A sum of squares for the transverse-field Ising model on the complete bipartite graph of 2 + 4 sites

Each site has a spin ½ with Pauli matrices X, Y, Z, and a string is a product of these. Enclose the lowest eigenvalue E₀ of
  (a) H = Z₁Z₃ + Z₁Z₄ + Z₁Z₅ + Z₁Z₆ + Z₂Z₃ + Z₂Z₄ + Z₂Z₅ + Z₂Z₆ − 5X₁ − 5X₂ − 5X₃ − 5X₄ − 5X₅ − 5X₆
  (b) H = −Z₁Z₃ − Z₁Z₄ − Z₁Z₅ − Z₁Z₆ − Z₂Z₃ − Z₂Z₄ − Z₂Z₅ − Z₂Z₆ − 3X₁ − 3X₂ − X₃ − X₄ − X₅ − X₆

Bounds are rounded outwards (lower ones down, upper ones up). Unless stated otherwise, percentages come from the rounded numbers as printed.

(a) Giving each term its own lowest eigenvalue, E₀ ≥ −38. The aim is to write the energy as a constant plus squares A†A, whose means cannot be negative. H is unchanged by the site permutations (3 4 5 6), (1 2) and (3 4). Average the ground state over the group that these generate, and write ≃ between operators that then have equal means. Then H ≃ 8Z₁Z₃ − 10X₁ − 20X₃. In A†A, two strings with real coefficients leave a cross term only if they commute, and a relative factor i reverses that. Take
  A₁ = 9 − Z₁Z₃ + Z₁Z₄ + Z₁Z₅ + Z₁Z₆ − 9X₁ + 3iZ₁Y₃
    A₁†A₁ = 175 − 18Z₁Z₃ + 18Z₁Z₄ + 18Z₁Z₅ + 18Z₁Z₆ − 162X₁ − 2Z₃Z₄ − 2Z₃Z₅ − 2Z₃Z₆ − 6X₃ + 2Z₄Z₅ + 2Z₄Z₆ + 2Z₅Z₆ − 54Y₁Y₃ ≃ 175 + 36Z₁Z₃ − 162X₁ − 6X₃ − 54Y₁Y₃
  A₂ = 6Z₆ + 2Z₂ − iY₂ − 6iY₆
    A₂†A₂ = 77 + 24Z₂Z₆ − 72X₆ − 4X₂ + 12Y₂Y₆ ≃ 77 + 24Z₁Z₃ − 72X₃ − 4X₁ + 12Y₁Y₃
Let W = 2A₁†A₁ + 9A₂†A₂, and compare it with the energy term by term:
operator | coefficient in W | in 36H
Z₁Z₃ | 2·36 + 9·24 = 288 | 288
X₁ | 2·(−162) + 9·(−4) = −360 | −360
X₃ | 2·(−6) + 9·(−72) = −660 | −720
Y₁Y₃ | 2·(−54) + 9·12 = 0 | 0
1 | 2·175 + 9·77 = 1043 | 0
So 36H ≃ W − 1043 − 60X₃. As ⟨W⟩ ≥ 0 and no string's mean exceeds 1 in size, E₀ ≥ (−1043 − 60)/36 = −1103/36 ≥ −30.6389.

For an upper bound, take the state with X₁ = X₂ = X₃ = X₄ = X₅ = X₆ = 1. Only products of the fixed strings have nonzero means, so ⟨Z₁Z₃⟩ = ⟨Z₁Z₄⟩ = ⟨Z₁Z₅⟩ = ⟨Z₁Z₆⟩ = ⟨Z₂Z₃⟩ = ⟨Z₂Z₄⟩ = ⟨Z₂Z₅⟩ = ⟨Z₂Z₆⟩ = 0. This gives ⟨H⟩ = −5 − 5 − 5 − 5 − 5 − 5 = −30.

Hence −30.6389 ≤ E₀ ≤ −30, a gap of 2.1% of the trial energy's depth below the spectrum's mean (at 0). Numerically (uncertified) E₀ ≈ −30.4184, so the upper bound has 65% of the slack. Of the unrounded lower bound's slack in the ground state, in shares rounded to add up, the squares in turn hold 37%, 54%, and the leftover terms 9%.

(b) Term by term, E₀ ≥ −18. Average as before. Then H ≃ −8Z₁Z₃ − 6X₁ − 4X₃. Take
  A₁ = 1 + 2Z₂Z₃ + 3Z₂Z₄ − 10Z₂Z₅ + 2Z₂Z₆ + 8iZ₂Y₅ − Z₄Z₆
    A₁†A₁ = 183 + 4Z₂Z₃ + 2Z₂Z₄ − 20Z₂Z₅ − 2Z₂Z₆ + 10Z₄Z₆ + 12Z₃Z₄ − 40Z₃Z₅ + 8Z₃Z₆ − 4Z₂Z₃Z₄Z₆ − 60Z₄Z₅ − 40Z₅Z₆ − 160X₅ + 20Z₂Z₄Z₅Z₆ ≃ 183 − 16Z₁Z₃ − 110Z₃Z₄ + 16Z₁Z₃Z₄Z₅ − 160X₃
  A₂ = 6 − 2Z₁Z₃ − Z₁Z₄ − 2Z₁Z₅ − 5X₁ − iY₁Z₆ + Z₃Z₄
    A₂†A₂ = 72 − 26Z₁Z₃ − 16Z₁Z₄ − 24Z₁Z₅ − 60X₁ + 16Z₃Z₄ + 8Z₃Z₅ + 4X₁Z₃Z₆ + 4Z₄Z₅ + 2X₁Z₄Z₆ + 4X₁Z₅Z₆ − 4Z₁Z₃Z₄Z₅ − 10Z₁Z₆ − 10X₁Z₃Z₄ ≃ 72 − 76Z₁Z₃ − 60X₁ + 28Z₃Z₄ − 4Z₁Z₃Z₄Z₅
Let W = A₁†A₁ + 4A₂†A₂:
operator | in W | in 40H
Z₁Z₃ | −16 + 4·(−76) = −320 | −320
X₁ | 4·(−60) = −240 | −240
X₃ | −160 | −160
Z₃Z₄ | −110 + 4·28 = 2 | 0
Z₁Z₃Z₄Z₅ | 16 + 4·(−4) = 0 | 0
1 | 183 + 4·72 = 471 | 0
So 40H ≃ W − 471 − 2Z₃Z₄. Thus E₀ ≥ (−471 − 2)/40 = −11.825.

For an upper bound, take these blocks side by side (unnormalized, with Z = 1 on ↑):
  2|↑⟩ + 5|↓⟩ on site 1, with ⟨X₁⟩ = 20/29, ⟨Z₁⟩ = −21/29
  2|↑⟩ + 5|↓⟩ on site 2, with ⟨X₂⟩ = 20/29, ⟨Z₂⟩ = −21/29
  |↑⟩ + 3|↓⟩ on site 3, with ⟨X₃⟩ = 3/5, ⟨Z₃⟩ = −4/5
  |↑⟩ + 3|↓⟩ on site 4, with ⟨X₄⟩ = 3/5, ⟨Z₄⟩ = −4/5
  |↑⟩ + 3|↓⟩ on site 5, with ⟨X₅⟩ = 3/5, ⟨Z₅⟩ = −4/5
  |↑⟩ + 3|↓⟩ on site 6, with ⟨X₆⟩ = 3/5, ⟨Z₆⟩ = −4/5
A term's mean is the product of its parts' means in the blocks. This gives ⟨H⟩ = −(−21/29)·(−4/5) − (−21/29)·(−4/5) − (−21/29)·(−4/5) − (−21/29)·(−4/5) − (−21/29)·(−4/5) − (−21/29)·(−4/5) − (−21/29)·(−4/5) − (−21/29)·(−4/5) − 3·(20/29) − 3·(20/29) − 3/5 − 3/5 − 3/5 − 3/5 = −324/29 ≤ −11.1724.

Hence −11.825 ≤ E₀ ≤ −11.1724, a gap of 5.8% of the trial energy's depth below the spectrum's mean (at 0). Numerically E₀ ≈ −11.5310, so the upper bound has 55% of the slack. The squares hold 55%, 37%, and the leftover terms 8%.